Bounds on the magnetization of the extended Hubbard model on the staggered dimer ladder at n = 3/4

Spin-½ electrons move on an infinite one-dimensional lattice with sites A, B, C and D in each cell. Each cell's bonds, with the far end's cell offset in brackets, are of three types:
  α (strong legs): A–B, D–C(1), with t = 1, V = −0.5
  β (weak legs): C–D, B–A(1), with t = 0.5, V = −0.25
  γ (rungs): A–C, B–D, with t = 1, V = −0.5
Each site has three bonds.

  H = Σ_bonds [−t T_ij + V n_i n_j] + Σ_sites U d_i,

with T_ij = Σ_σ (c†_iσ c_jσ + h.c.), n_i = n_i↑ + n_i↓ and d_i = n_i↑ n_i↓. Here U = 4. There are n = 3/4 electrons per site, or 3 per cell. Let m be twice the total Sᶻ per site, and e(m) the lowest energy per site at that m. How large can m be in a ground state, with and without a field term −b m?

Bounds are rounded outwards (lower ones down, upper ones up), and the lines' intercepts down. Percentages come from the printed numbers, and the percentage of saturation is rounded up.

Lower bounds come from Anderson's argument. In a symmetry-averaged state equivalent terms have equal means, so one cell of H − μ Σ n_i − 2bSᶻ has the same mean as any cluster operator h with the same total coefficient for each type of term. That mean is at least the lowest level of h over all particle numbers. All sites are equivalent. The coefficients are optimized on the sites A0 B0 C0 D0, and then on A0 B0 C0 D0 A1 B1 C1, there with T_ij and S_i·S_j allowed on further pairs (S_i the spin at i), in 5 s a point. Sites are named by position, so B1 is site B of cell 1. Upper bounds are from matrix-product states of bond dimension up to 56. The gap between the two is given relative to the energy 0.763 that the lowest trial state gains over uncorrelated sites, filled at random so as to minimize just the on-site terms. These have energy −0.352.

At m = 1/12, with sites numbered from 1 as listed, the coefficients on four sites, at μ = −0.44 and b = 0.02, round to
  h = −2 T_12 − T_34 − 2(T_13 + T_24)/2 + 10.56(d_1 + d_2)/2 + 5.44(d_3 + d_4)/2 − n_1 n_2 − 0.5 n_3 n_4 − (n_1 n_3 + n_2 n_4)/2 + 1.46(n_1 + n_2)/2 + 0.3(n_3 + n_4)/2 − 0.03(Sᶻ_1 + Sᶻ_2)/2 − 0.13(Sᶻ_3 + Sᶻ_4)/2.
With 0, 1, 2, … electrons the lowest levels are about 0.00, −2.10, −3.840, −3.835, −3.838, −2.17, −0.23, 4.21, 9.52. The proved minimum gives e ≥ [−3.8398 − 0.44 × 3 + 0.02 × 1/3]/4 ≥ −1.289. A separate certificate, not shown, has less rounded coefficients, and its own minimum over all particle numbers gives −1.288.

At m = 7/12, the coefficients on four sites, at μ = −0.9 and b = 0.69, round to
  h = −2 T_12 − T_34 − 2(T_13 + T_24)/2 + 10.46(d_1 + d_2)/2 + 5.54(d_3 + d_4)/2 − n_1 n_2 − 0.5 n_3 n_4 − (n_1 n_3 + n_2 n_4)/2 + 1.79(n_1 + n_2)/2 + 1.81(n_3 + n_4)/2 − 3.74(Sᶻ_1 + Sᶻ_2)/2 − 1.78(Sᶻ_3 + Sᶻ_4)/2.
The levels are about 0.00, −2.54, −3.088, −3.125, −2.76, −0.09, 2.95, 6.83, 13.20. The proved minimum gives e ≥ [−3.1253 − 0.9 × 3 + 0.69 × 7/3]/4 ≥ −1.054.

The table's other lower bounds, including all those on 7 sites, come from separate certificates that are not shown. Unless stated otherwise, what follows uses the better lower bound in each row. Full polarization is m = 3/4. Each certificate holds at every m, as a line of slope b below e(m).
m | lower bound, 4 sites | lower bound, 7 sites | upper bound | gap | the better bound's line
0 | −1.290 | −1.159 | −1.115 | 5.8% | −1.159
1/12 | −1.288 | −1.159 | −1.113 | 6.0% | −1.16 + 0.006m
1/4 | −1.284 | −1.148 | −1.102 | 6.0% | −1.222 + 0.294m
5/12 | −1.169 | −1.073 | −1.029 | 5.8% | −1.306 + 0.557m
1/2 | −1.111 | −1.022 | −0.984 | 5.0% | −1.364 + 0.683m
7/12 | −1.054 | −0.964 | −0.934 | 3.9% | −1.367 + 0.69m
3/4 | −0.938 | −0.847 | −0.824 | 3.0% | –
At full polarization any large enough b will do, so no line is listed.

Without a field, no line may lie above a trial energy at the ground state's m. Here the state with m = 0 reaches −1.115, so m ≤ (−1.115 + 1.306)/0.557 ≤ 0.35. That is 47% of saturation at most. By convexity and spin reversal e(0) is the minimum, so full polarization costs at least −0.847 + 1.115 = 0.268 and at most −0.824 + 1.159 = 0.335 per site. To beat the state with m = 1/2, saturation needs b ≥ (−0.847 + 0.984)/0.25 ≥ 0.548.

In a field, m minimizes e − bm. A line a + sm and a trial value Φ of e − bm then require a + (s − b)m ≤ Φ.
  At b = 0.1 the state with m = 1/4 reaches −1.127, so m ≤ (−1.127 + 1.306)/(0.557 − 0.1) ≤ 0.40.
  At b = 0.3 the state with m = 1/4 reaches −1.177, so m ≥ (−1.177 + 1.159)/(0 − 0.3) ≥ 0.06 and m ≤ (−1.177 + 1.367)/(0.69 − 0.3) ≤ 0.49.
  At b = 0.4 the state with m = 1/4 reaches −1.202, so m ≥ (−1.202 + 1.159)/(0 − 0.4) ≥ 0.10 and m ≤ (−1.202 + 1.367)/(0.69 − 0.4) ≤ 0.57.
  At b = 0.6 the state with m = 1/2 reaches −1.284, so m ≥ (−1.284 + 1.160)/(0.006 − 0.6) ≥ 0.20.

Convexity also brackets the field that holds a given m between chords (lower limits under 0.01 are left out):
  m = 1/12: b ≤ (−1.102 + 1.159)/(1/6) ≤ 0.35
  m = 1/4: b ≤ (−0.934 + 1.148)/(1/3) ≤ 0.65
  m = 5/12: b ≥ (−1.073 + 1.102)/(1/6) ≥ 0.17 and b ≤ (−0.824 + 1.073)/(1/3) ≤ 0.75
  m = 1/2: b ≥ (−1.022 + 1.102)/0.25 ≥ 0.32 and b ≤ (−0.824 + 1.022)/0.25 ≤ 0.80
  m = 7/12: b ≥ (−0.964 + 1.102)/(1/3) ≥ 0.41 and b ≤ (−0.824 + 0.964)/(1/6) ≤ 0.84